Antiferromagnetic spin-1 bosons on the square lattice at filling 1

Each site of the infinite square lattice holds any number of spin-1 bosons, with Cartesian components a, b, c, total number n and total spin S. A site has 4 neighbours.
H = −Σ_⟨ij⟩ K_ij + Σ u_i, with K_ij = a_i†a_j + b_i†b_j + c_i†c_j + h.c. and u = 2n(n − 1) + 0.4(S² − 2n).
Bound e, the lowest energy per site at mean density ⟨n⟩ = 1.

Bounds and percentage ranges are rounded outwards (lower ends down, upper ends up). Gaps and other percentages come from the printed numbers.

Anderson's bound writes H as a sum of overlapping cluster Hamiltonians h, each at least its lowest level. A chemical potential handles the density: replacing u by v = u + 0.5n shifts e by 0.5. Each h conserves N = Σ n, so small N can be diagonalized (levels at or near the minimum are rounded down, to certified floors). For the tail of large N, h is bounded by a sum of one-site floors, since ±K_ij ≤ n_i + n_j, and S² ≥ 0 gives u ≥ −2.8n + 2n².
A bond has h = −K₁₂ + ¼(v₁ + v₂). For N = 0…4 the lowest levels are 0, −0.875, −1.4724, −1.459, −1.146. For whole n the floor is 0.5n² − 1.575n ≥ n − 3.225 on each end, so h ≥ N − 6.45, which is at least −1.45 from N = 5 on. So e ≥ −0.5 + 2 × (−1.4724) ≥ −3.445.

Trial states bound e from above. The best Gutzwiller product of one-site states that was found has probabilities P(0), P(1), … ≈ 0.266, 0.500, 0.204, 0.028, 0.002, <0.001, … with a condensate amplitude of 0.96. From its unrounded amplitudes, on-site energy 1.1155 and hopping −3.6635 give e ≤ −2.548. Products of clusters of 2 sites, holding 1/4 of the bonds, give −2.561.

In the table, a cluster's bonds first have equal weights within a class, each with its share of its ends. Then each u, n and bond gets its own weight. The chemical potential is optimized for every entry. Sectors up to the listed N are certified one by one, on symmetric states, which hold the lowest level by Perron–Frobenius. Gaps from the reweighted bounds to −2.561 are relative to T = 3.66, the size of the hopping energy in the cluster product.
clusters | sites | N ≤ | states in the largest sector | e ≥ (equal) | e ≥ (reweighted) | gap | seconds
bonds | 2 | 11 | 2184 | −3.445 | −3.445 | 24% | 0.2
pairs of adjacent bonds | 3 | 8 | 6582 | −3.055 | −3.050 | 13% | 0.5
4-rings | 4 | 10 | 46992 | −2.974 | −2.974 | 11% | 5

At the optimum the 4-site cluster has N = 4, and P(n) ≈ 0.240, 0.536, 0.207, 0.017, <0.001, …, against 0.264, 0.503, 0.204, 0.027, 0.002, <0.001, … in the cluster product. Thus −2.974 ≤ e ≤ −2.561, and the Gutzwiller bound is too high by 0.35% to 12% of T.

With the hopping scaled by s, using reweighted pairs of adjacent bonds:
s | e ≥ | Gutzwiller e ≤
1/4 | −0.384 | −0.133
1/2 | −1.191 | −0.812
3/4 | −2.102 | −1.650
5/4 | −4.015 | −3.476
3/2 | −4.991 | −4.422
2 | −6.959 | −6.346
As e is concave in s, the true hopping energy at s = 1 is at least (−6.959 + 2.561)/1 = −4.398 and at most (−2.561 + 0.384)/0.75 < −2.902.